Sums of squares for the fully frustrated transverse-field Ising ladder

Each cell n ∈ ℤ has two spins ½, with Pauli matrices (Xₙ, Yₙ, Zₙ) and (X′ₙ, Y′ₙ, Z′ₙ), and

H = Σₙ [−XₙXₙ₊₁ + X′ₙX′ₙ₊₁ − 0.25 XₙX′ₙ − Zₙ − Z′ₙ].

Bound the ground-state energy per cell, e, by writing H as a constant plus squares.

Bounds are rounded outwards (lower ones down, upper ones up), but values after ≈ are rounded to the nearest. Gaps come from the printed numbers.

Term by term, e ≥ −4.25. Anticommuting terms do better: (−X₁X₂ − Z₁)² = 2 and (X′₁X′₂ − Z′₁)² = 2, which leaves −0.25X₁X′₁, so e ≥ −√2 − √2 − 0.25 ≥ −3.079.

A square A†A has a nonnegative mean, and a Pauli string's lies in [−1, 1]. Write ≃ for equality once summed over translates.
A = 11X₁ + 8iY₁ − X′₁ − 8X₂ has A†A = 250 − 176Z₁ − 22X₁X′₁ + 16X′₁X₂ − 176X₁X₂.
B = 8X′₁ − X₂ + 11X′₂ + 8iY′₂ has B†B = 250 − 176Z′₂ − 16X′₁X₂ − 22X₂X′₂ + 176X′₁X′₂ ≃ 250 − 176Z′₁ − 22X₁X′₁ − 16X′₁X₂ + 176X′₁X′₂.
The summand of H is then ≃ (1/176) A†A + (1/176) B†B − 125/44, so e ≥ −125/44 ≈ −2.8409.

A better choice:
C = 7 − X′₁X₂ + 10X′₁X′₂ + 7iX′₁Y′₂ has C†C = 199 − 140Z′₂ − 14X′₁X₂ − 20X₂X′₂ + 140X′₁X′₂ ≃ 199 − 140Z′₁ − 20X₁X′₁ − 14X′₁X₂ + 140X′₁X′₂.
D = 8 − 5Z₂ + iY₂X′₂ + 3Y₁Y₂ − 5X₂X₃ has D†D = 124 − 80Z₂ − 10X₂X′₂ + 48Y₁Y₂ − 80X₂X₃ + 10Z₂X′₂X₃ ≃ 124 − 80Z₁ − 10X₁X′₁ − 80X₁X₂ + 48Y₁Y₂ + 10Z₁X′₁X₂.
E = 10 − 4Z₁ − 4Z₂ + X′₁X₂ − 8X₁X₂ − 2Y₁Y₂ has E†E = 201 − 80Z₁ − 80Z₂ − 16X₁X′₁ + 20X′₁X₂ − 160X₁X₂ − 40Y₁Y₂ − 8Z₁X′₁X₂ ≃ 201 − 160Z₁ − 16X₁X′₁ + 20X′₁X₂ − 160X₁X₂ − 40Y₁Y₂ − 8Z₁X′₁X₂.
The summand of H is then ≃ 0.00714 C†C + 0.0037 D†D + 0.00441 E†E − 2.76607 + 0.0016 Z₁ − 0.0004 Z′₁ + 0.00036 X₁X′₁ + 0.01176 X′₁X₂ + 0.0016 X₁X₂ − 0.0012 Y₁Y₂ + 0.0004 X′₁X′₂ − 0.00172 Z₁X′₁X₂, so e ≥ −2.78511, after subtracting the sizes of the leftover strings.

Matrix-product states of bond dimension χ give e ≤ −2.528 (χ = 2), −2.551 (χ = 4), −2.552 (χ = 8) and −2.553 (χ = 16 to 32). From its unrounded means, the best has ⟨C†C⟩ = 20.1, ⟨D†D⟩ = 10.9 and ⟨E†E⟩ = 6.1. With their weights these contribute 0.144 + 0.040 + 0.027 = 0.211 to its excess of about 0.232 over −2.78511, and the leftover strings the rest. The best product state found has −2.5047, which puts the correlation energy at about 0.0483. Gaps to −2.553 below are fractions of that.

A semidefinite program finds the best squares built from all strings, of limited length, in a window of sites (ordered 1, 1′, 2, …), with leftover terms of H bounded by their size:

most factors | most sites spanned | window | strings | e ≥ | gap | time
1 | 1 | 4 | 13 | −2.840 | 594% | 0.02 s
1 | 1 | 12 | 37 | −2.649 | 199% | 0.03 s
2 | 2 | 4 | 40 | −2.834 | 582% | 0.03 s
2 | 2 | 10 | 112 | −2.653 | 207% | 0.2 s
2 | 3 | 6 | 100 | −2.673 | 248% | 0.1 s
3 | 3 | 4 | 112 | −2.834 | 582% | 0.08 s
3 | 3 | 6 | 208 | −2.673 | 248% | 0.7 s
2 | 3 | 10 | 184 | −2.598 | 93% | 1 s
3 | 4 | 6 | 397 | −2.673 | 248% | 3 s

So −2.598 ≤ e ≤ −2.553. The lower bound comes from the row (2, 3, 10), by a separate certificate that is not printed. The row (1, 1, 12) falls from −2.649 to −3.568 when the squares may not use X′ₙ anywhere, −3.568 without Xₙ, −3.326 without Y′ₙ and −3.326 without Yₙ. Strings that it uses less were not tested.

uncertified mean | best row's optimum | trial state
XₙXₙ₊₁ | 0.642 | 0.621
X′ₙX′ₙ₊₁ | −0.642 | −0.621
XₙX′ₙ | 0.063 | 0.055
Zₙ | 0.649 | 0.648
Z′ₙ | 0.649 | 0.648
X′ₙXₙ₊₁ | 0.000 | 0.000
YₙYₙ₊₁ | −0.247 | −0.222
ZₙX′ₙXₙ₊₁ | −0.045 | −0.035